Density-matrix conditions for a C₉H₉ radical with one triangle in the Hubbard model

The molecule is C₉H₉, with the SMILES [CH2]C(C=C)=CC=C1C=C1. Its nine carbons, numbered in that order, have one π orbital each, and the nine bonds are 1–2–3–4, 5–6–7–8–9, 2–5 and 7–9. The Hamiltonian is H = −t Σ hᵢⱼ + U Σ nᵢ↑nᵢ↓, where hᵢⱼ = Σσ (c†ᵢσ cⱼσ + h.c.) hops along a bond. Here t = 1 and U = 1, so energies are in units of t.

We bound E₀, the lowest energy of this finite lattice model with nine π electrons and any spin, by minimizing ⟨H⟩ under conditions that every two-electron density matrix obeys. The dual solutions are verified in interval arithmetic.

Bounds are rounded outwards (lower ones down, upper ones up, after a tiny safety margin that can shift even round values). Gaps, gains and their percentages come from the printed numbers.

The Hückel levels are −2.247, −1.879, −1, −0.555, 0.347, 0.802, 1, 1.532 and 2, so nine free electrons leave an open shell, with one in the orbital at 0.347. The best determinant found gives E₀ ≤ −8.7727 and a Lanczos vector of spin 1/2 over 15,876 determinants gives E₀ ≤ −8.9228, a correlation energy of 0.1501.

Averaged over spin rotations and the symmetry (8↔9), the one- and two-electron density matrices have 1218 distinct entries, which fix ⟨H⟩ and are tied by ⟨Σnᵢ⟩ = 9 and ⟨c†c(Σnᵢ − 9)⟩ = 0. Condition D asks for ⟨A†A⟩ ≥ 0 for every combination A of products cc, which gives blocks of 45 singlet and 36 triplet pairs. Alone, it lets all 36 electron pairs take the ground state of two electrons with the one-body terms divided by 8. That energy is at least −0.5209 for a singlet and −0.5158 for a triplet, so E₀ ≥ 36×(−0.5209) = −18.7524. This puts 6.72 electrons in one orbital.

Q does the same for c†c†, and G for c†c less a constant, with 81 charge and 81 spin operators. T1 and T2 ask for ⟨A†A + AA†⟩ ≥ 0 with A made of ccc or of c†cc, in which three-electron terms cancel. Here their terms lie on at most two atoms or on one of the 9 connected triples. Symmetry splits the blocks further.

conditions | largest block | seconds | E₀ ≥ | gap/correlation energy
DQ | 37 | 1.4 | −9.395 | 315%
DG | 65 | 3.7 | −8.9997 | 51%
DQG | 65 | 3.9 | −8.9715 | 32%
DQG + T1 | 72 | 4.7 | −8.9613 | 26%
DQG + T2 terms within a bond | 65 | 4.3 | −8.9711 | 32%
DQG + T2 terms on any two atoms | 179 | 7.0 | −8.9551 | 22%
DQG + T1 + T2 | 224 | 12 | −8.9408 | 12%
DQG at Sᶻ = ½, without the spin average | 129 | 48 | −8.9471 | 16%

The optima found violate the missing conditions by these lowest eigenvalues, for A with a unit vector of coefficients over distinct products of spin orbitals.

optimum | Q (singlet, triplet) | G (charge, spin) | T1 (spin ½, 3/2) | T2 (spin ½, 3/2)
D | −3.5, −3.5 | −13, −24 | −2.9, −1.7 | −12, −12
DQ | imposed | −0.12, −0.13 | −0.031, −0.016 | −0.19, −0.12
DG | −0.046, −0.0050 | imposed | −0.020, −0.0014 | −0.031, −0.0045
DQG | imposed | imposed | −0.0035, −0.0024 | −0.0044, −0.0034
DQG + T1 | imposed | imposed | imposed | −0.0043, −0.0036

A most violated T2 operator at the DQG optimum has 12%, 82% and 6% of its weight on one, two and three atoms. Of the 0.0307 that T1 and T2 gain together, T1 alone brings 33% and T2 within bonds 1%. Taking one block out of DQG lowers its unrounded bound by 0.108 for G's spin block, 0.018 for Q's singlets, 0.014 for D's singlets, 0.011 for G's charge block and 0.001 for Q's triplets, and by under 0.001 for D's triplets. Some of the uncertified optimal moments compare with the symmetry-averaged trial state's as follows.

moment | DQ | DQG | all five | trial state
⟨n₁⟩ | 1.129 | 1.151 | 1.151 | 1.153
⟨n₂⟩ | 1.055 | 1.062 | 1.063 | 1.063
⟨n₃⟩ | 1.008 | 1.011 | 1.011 | 1.010
⟨n₄⟩ | 1.036 | 1.048 | 1.048 | 1.047
⟨n₅⟩ | 1.077 | 1.076 | 1.075 | 1.077
⟨n₁↑n₁↓⟩ | 0.185 | 0.242 | 0.247 | 0.254
⟨n₂↑n₂↓⟩ | 0.170 | 0.243 | 0.253 | 0.256
⟨n₃↑n₃↓⟩ | 0.131 | 0.208 | 0.210 | 0.211
⟨n₄↑n₄↓⟩ | 0.146 | 0.216 | 0.218 | 0.219
⟨n₅↑n₅↓⟩ | 0.165 | 0.230 | 0.238 | 0.246
⟨h₁₂⟩ | 1.367 | 1.331 | 1.333 | 1.337
⟨h₂₃⟩ | 0.766 | 0.824 | 0.821 | 0.814
⟨h₂₅⟩ | 1.022 | 1.061 | 1.067 | 1.069
⟨h₃₄⟩ | 1.763 | 1.750 | 1.751 | 1.759
⟨h₅₆⟩ | 1.216 | 1.235 | 1.239 | 1.235
⟨S₁·S₂⟩ | −0.431 | −0.224 | −0.219 | −0.214
⟨S₂·S₃⟩ | −0.129 | −0.088 | −0.077 | −0.074
⟨S₂·S₅⟩ | −0.234 | −0.138 | −0.133 | −0.129
⟨S₃·S₄⟩ | −0.636 | −0.378 | −0.377 | −0.378
natural occupation 4 | 1.967 | 1.965 | 1.967 | 1.970
natural occupation 5 | 0.998 | 0.993 | 0.994 | 1.000
natural occupation 6 | 0.034 | 0.035 | 0.034 | 0.029

As U varies, the first three rungs give these lower bounds.

U | best determinant | trial spin | E₀ ≤ | DQ | DG | DQG | last gap/correlation energy
−4 | −21.018 | 1/2 | −22.367 | −144.001 | −23.666 | −23.481 | 83%
1 | −8.7727 | 1/2 | −8.9228 | −9.395 | −8.9997 | −8.9715 | 32%
2 | −6.605 | 1/2 | −7.192 | −8.384 | −7.435 | −7.364 | 29%
4 | −3.817 | 1/2 | −4.840 | −7.126 | −5.345 | −5.248 | 40%
8 | −1.979 | 1/2 | −2.744 | −5.692 | −3.307 | −3.217 | 62%
16 | −0.997 | 1/2 | −1.426 | −4.203 | −1.814 | −1.775 | 81%